3-state Potts model on the fcc lattice, with J₁, J₂, J₄, J₅ and J₆

The infinite fcc lattice consists of the integer points (x, y, z) with x + y + z even, with metric R² = x² + y² + z². Each site has one of 3 colours s, and H = Σ J δ(sᵢ, sⱼ), counting each pair once, with couplings labelled by symmetry class.

class | R² | example | pairs per site
1 | 2 | (0,0,0) to (1,1,0) | 6
2 | 4 | (0,0,0) to (2,0,0) | 3
4 | 8 | (0,0,0) to (2,2,0) | 6
5 | 10 | (0,0,0) to (3,1,0) | 12
6 | 12 | (0,0,0) to (2,2,2) | 4

Bound the ground-state energy per site, E₀, for (J₁, J₂, J₄, J₅, J₆) = (10, −7, 3, 2, 2), (5, 1, −1, 1, −1) and (−20, 7, 11, 2, 2).

With spatial averages P = ⟨δ(sᵢ, sⱼ)⟩, the energy per site is E = 6J₁P₁ + 3J₂P₂ + 6J₄P₄ + 12J₅P₅ + 4J₆P₆. An inequality that holds in every state of a small cluster can be averaged over all the cluster's symmetry images. That makes it a linear constraint on these moments in any configuration, periodic or not. Below, a, b, c, … are the values on a cluster's sites, in order, and brackets give the classes of their pairs. Each step adds a constraint that the last optimum violates, and minimizes E again. The steps were picked from a wider search, with the final certificate known.

For (10, −7, 3, 2, 2), E = 60P₁ − 21P₂ + 18P₄ + 24P₅ + 8P₆. Term by term, E ≥ −21 at the moments (P₁, P₂, P₄, P₅, P₆) = (0, 1, 0, 0, 0).
On the right triangle a (0,0,0), b (2,0,0), c (0,2,0) [ab, ac in class 2; bc in 4], weights −1, 1, 1 give ⟨Σ N²⟩ = 3 − 4P₂ + 2P₄ ≥ 1, or L₁ = 1 − 2P₂ + P₄ ≥ 0. Here N is the total weight of the sites of one colour, and 3 integers with a given sum have the least Σ N² when as equal as possible. It was −1 at the last optimum; now linear programming gives E ≥ −21/2 at (0, 1/2, 0, 0, 0).
On the regular tetrahedron a (0,0,0), b (1,1,0), c (1,0,1), d (0,1,1) [all pairs in class 1], unit weights give ⟨Σ N²⟩ = 4 + 12P₁ ≥ 4+1+1, or L₂ = −1 + 6P₁ ≥ 0. It was −1; now E ≥ −1/2 at (1/6, 1/2, 0, 0, 0).
On the tetrahedron a (0,0,0), b (3,1,0), c (3,0,1), d (0,1,1) [ad, bc in 1; ab, ac, bd, cd in 5], unit weights give ⟨Σ N²⟩ = 4 + 4P₁ + 8P₅ ≥ 4+1+1, or L₃ = −1 + 2P₁ + 4P₅ ≥ 0. It was −2/3; now E ≥ 7/2 at (1/6, 1/2, 0, 1/6, 0).
On the tetrahedron a (0,0,0), b (2,0,0), c (0,2,0), d (0,0,2) [ab, ac, ad in 2; bc, bd, cd in 4], weights −1, 1, 1, 1 give ⟨Σ N²⟩ = 4 − 6P₂ + 6P₄ ≥ 1+1, or L₄ = 1 − 3P₂ + 3P₄ ≥ 0. It was −1/2; now E ≥ 6 at (1/6, 2/3, 1/3, 1/6, 0).
The certificate is E − 6 = 3L₁ + 8L₂ + 6L₃ + 5L₄ + 8P₆, in which no term is negative. From above, a search of periodic cells suggests colour 1 where 2x + z ≡ 0 mod 4; colour 2 for 3; otherwise colour 3 (4-site cell). Per cell 4 of 24, 8 of 12, 8 of 24, 8 of 48 and 0 of 16 pairs are alike, which matches the optimum, so E₀ = 6.
Relative to the ordering energy (a uniformly random configuration’s energy minus this one’s), 89/3 − 6 = 71/3, the gap went 114%, 70%, 27%, 11%, 0, and dropping one constraint reopens it to 4.2% (L₁), 34% (L₂), 17% (L₃) or 11% (L₄). For general couplings the multipliers are −3J₂ − 6J₄ on L₁, J₁ − J₅ on L₂, 3J₅ on L₃, J₂ + 4J₄ on L₄ and 4J₆ on P₆. Varying J₆ alone, the proof holds for J₆ ≥ 0.

For (5, 1, −1, 1, −1), E = 30P₁ + 3P₂ − 6P₄ + 12P₅ − 4P₆. With L₁ to L₄, E ≥ −3 at (1/6, 0, 1, 1/6, 1).
On (0,0,0), (2,2,0), (0,0,2) [ac in 2; ab in 4; bc in 6], weights 1, −1, 1 give ⟨Σ N²⟩ = 3 + 2P₂ − 2P₄ − 2P₆ ≥ 1, or L₅ = 1 + P₂ − P₄ − P₆ ≥ 0. It was −1; now E ≥ 0 at (1/6, 1, 1, 1/6, 1).
The certificate is E = 4L₂ + 3L₃ + 3L₅ + 3(1 − P₄) + (1 − P₆). Take colour 1 at (0,0,0); colour 2 at (0,1,1); otherwise colour 3, with periods (2,0,0), (0,2,0), (0,0,2) (4-site cell). Per cell 4 of 24, 12 of 12, 24 of 24, 8 of 48 and 16 of 16 pairs are alike, which matches the optimum, so E₀ = 0.
Relative to the ordering energy, 35/3, the gap went 26%, 0, and dropping one constraint reopens it to 34% (L₂), 17% (L₃) or 26% (L₅). As P₅ = 1/6 − (1/12)L₂ + (1/4)L₃, any configuration within ε of E₀ has 1/6 − (1/48)ε ≤ P₅ ≤ 1/6 + (1/12)ε.

For (−20, 7, 11, 2, 2), E = −120P₁ + 21P₂ + 66P₄ + 24P₅ + 8P₆. With L₁ to L₅, E ≥ −120 at (1, 0, 0, 0, 0).
On (0,0,0), (1,1,0), (2,2,0) [ab, bc in 1; ac in 4], weights 1, −1, 1 give ⟨Σ N²⟩ = 3 − 4P₁ + 2P₄ ≥ 1, or L₆ = 1 − 2P₁ + P₄ ≥ 0. It was −1; now E ≥ −60 at (1/2, 0, 0, 0, 0).
On a (1,0,−1), b (1,−1,0), c (1,1,0), d (0,2,0), e (2,2,0), f (1,0,1), g (0,0,2), k (2,0,2) [ab, ac, bf, cd, ce, cf, fg, fk in 1; af, bc, de, gk in 2; ad, ae, bg, bk, cg, ck, df, ef in a further class 3, with R² = 6; dg, ek in 4; ag, ak, bd, be in 5; dk, eg in 6], weights 1, 1, −1, 1, 1, −1, 1, 1 give ⟨Σ N²⟩ = 8 − 8P₁ + 4P₄ + 8P₅ + 4P₆ ≥ 4+1+1, or L₇ = 1 − 4P₁ + 2P₄ + 4P₅ + 2P₆ ≥ 0. It was −1; now E ≥ −56 at (1/2, 0, 0, 0, 1/2).
On a (0,0,−2), b (0,−2,0), c (−1,−1,0), d (1,−1,0), e (−2,0,0), f (0,0,0), g (2,0,0), k (−1,1,0), l (1,1,0), m (0,2,0), o (0,0,2), with [ab] for δ(a, b), add these lines, whose means follow the arrows:
  −3([bc] + [bd] + [ce] + [dg] + [ek] + [gl] + [km] + [lm]) − 9([cf] + [df] + [fk] + [fl]) → −60P₁
  3([cd] + [ck] + [dl] + [kl]) − 2([af] + [fo]) − 5([bf] + [ef] + [fg] + [fm]) → −12P₂
  5([be] + [bg] + [em] + [gm]) + 3([cl] + [dk]) + 2([ab] + [ae] + [ag] + [am] + [bo] + [eo] + [go] + [mo]) → 42P₄
  3([bk] + [bl] + [cg] + [cm] + [de] + [dm] + [el] + [gk]) → 24P₅
  2[ao] − ([bm] + [eg]) → 0, in a further class 8, with R² = 16
Over 3¹¹ states the least sum is −28, so L₈ = 14 − 30P₁ − 6P₂ + 21P₄ + 12P₅ ≥ 0. It was −1; now E ≥ −166/3 at (1/2, 0, 0, 1/12, 1/3).
On a (0,0,0), b (2,0,0), c (0,2,0), d (2,2,0), e (1,0,1), f (0,1,1), g (2,1,1), k (1,2,1), l (0,0,2), m (2,0,2), o (0,2,2), p (2,2,2), add:
  [ef] + [eg] + [fk] + [gk] − 5([ae] + [af] + [be] + [bg] + [cf] + [ck] + [dg] + [dk] + [el] + [em] + [fl] + [fo] + [gm] + [gp] + [ko] + [kp]) → −76P₁
  5([al] + [bm] + [co] + [dp]) + 3([ab] + [ac] + [bd] + [cd] + [lm] + [lo] + [mp] + [op]) − 4([ek] + [fg]) → 36P₂
  3([am] + [ao] + [bl] + [bp] + [cl] + [cp] + [dm] + [do]) + 2([ad] + [bc] + [lp] + [mo]) → 32P₄
  2([ap] + [bo] + [cm] + [dl]) → 8P₆
Over 3¹² states the least sum is −24, so L₉ = 6 − 19P₁ + 9P₂ + 8P₄ + 2P₆ ≥ 0. It was −17/6; now E ≥ −6101/134 at (59/134, 77/402, 0, 2/67, 43/134).
On a (0,0,−2), b (0,−2,0), c (−1,−1,0), d (1,−1,0), e (−2,0,0), f (0,0,0), g (2,0,0), k (−1,1,0), l (1,1,0), m (0,2,0), o (2,2,0), p (0,0,2), add:
  −([bc] + [ce]) − 3([bd] + [cf] + [dg] + [ek] + [km]) − 4[lo] − 5([gl] + [lm]) − 7([df] + [fk] + [fl]) → −52P₁
  4([go] + [mo]) + [cd] + [ck] + [dl] + [kl] − ([fg] + [fm]) − 5([bf] + [ef]) → 0, in class 2
  5([be] + [bg] + [em] + [gm]) + 3[dk] + 2([ab] + [ae] + [ag] + [am] + [bp] + [ep] + [gp] + [mp]) + [cl] → 40P₄
  5([bl] + [el]) + 3([bk] + [de] + [dm] + [gk]) + 2([do] + [ko]) + [cg] + [cm] → 28P₅
  2([ao] + [op]) → 4P₆
  2[ap] − ([bm] + [eg]) → 0, in class 8
Over 3¹² states the least sum is −18, so L₁₀ = 9 − 26P₁ + 20P₄ + 14P₅ + 2P₆ ≥ 0. It was −93/67; now E ≥ −11539/255 at (56/85, 77/255, 92/255, 0, 233/510).
On the sites of L₉, add:
  2([ef] + [eg] + [fk] + [gk]) − 13([ae] + [af] + [be] + [bg] + [cf] + [ck] + [dg] + [dk] + [el] + [em] + [fl] + [fo] + [gm] + [gp] + [ko] + [kp]) → −200P₁
  12([al] + [bm] + [co] + [dp]) + 7([ab] + [ac] + [bd] + [cd] + [lm] + [lo] + [mp] + [op]) − 9([ek] + [fg]) → 86P₂
  7([am] + [ao] + [bl] + [bp] + [cl] + [cp] + [dm] + [do]) + 4([ad] + [bc] + [lp] + [mo]) → 72P₄
  4([ap] + [bo] + [cm] + [dl]) → 16P₆
Over 3¹² states the least sum is −70, so L₁₁ = 35 − 100P₁ + 43P₂ + 36P₄ + 8P₆ ≥ 0. It was −64/51; now E ≥ −339839/7515 at (1496/2505, 2657/7515, 1612/7515, 64/501, 3373/15030).
The certificate is E + 339839/7515 = (952/2505)L₇ + (11866/7515)L₈ + (1640/501)L₉ + (632/2505)L₁₀ + (59/2505)L₁₁. Take colour 1 at (0,0,−2), (0,1,−1), (−2,0,0), (0,0,0), (−1,0,1), (0,4,2); colour 2 at (1,5,0), (0,1,1), (0,0,2), (0,2,2), (0,1,3), (0,0,4); otherwise colour 3, with periods (1,−1,0), (3,2,3), (4,3,−3) (18-site cell). Per cell 66 of 108, 18 of 54, 30 of 108, 30 of 216 and 24 of 72 pairs are alike, and the moments are (11/18, 1/3, 5/18, 5/36, 1/3), so −339839/7515 ≤ E₀ ≤ −42. The gap, (952/2505)·(1/3) + (11866/7515)·(7/6) + (1640/501)·(5/18) + (632/2505)·(23/18) + (59/2505)·(8/9) = 24209/7515, comes from L₇ = 1/3, L₈ = 7/6, L₉ = 5/18, L₁₀ = 23/18 and L₁₁ = 8/9. The search did not close it.
Relative to the ordering energy, −1/3 + 42 = 125/3, the gap went 187%, 43%, 34%, 32%, 8.5%, 7.8%, 7.7%, and dropping one constraint widens it to 8.1% (L₇), 8.4% (L₈), 9.1% (L₉), 8.5% (L₁₀) or 7.8% (L₁₁). The simpler choice of colour 1 at (0,0,0), (0,−1,1), (0,1,1), (0,0,2); colour 2 at (1,1,0), (0,2,0), (2,2,0), (1,3,0); otherwise colour 3, with periods (1,0,1), (2,4,−2), (−3,1,4) (16-site cell) has moments (31/48, 3/8, 1/3, 7/48, 11/32), so the certificate's nonzero terms are L₇ = 17/48, L₈ = 9/8, L₉ = 11/24, L₁₀ = 77/48 and L₁₁ = 31/24, and it lies (952/2505)·(17/48) + (11866/7515)·(9/8) + (1640/501)·(11/24) + (632/2505)·(77/48) + (59/2505)·(31/24) = 231247/60120 above the lower bound.

The searches whose results were kept took 5 s.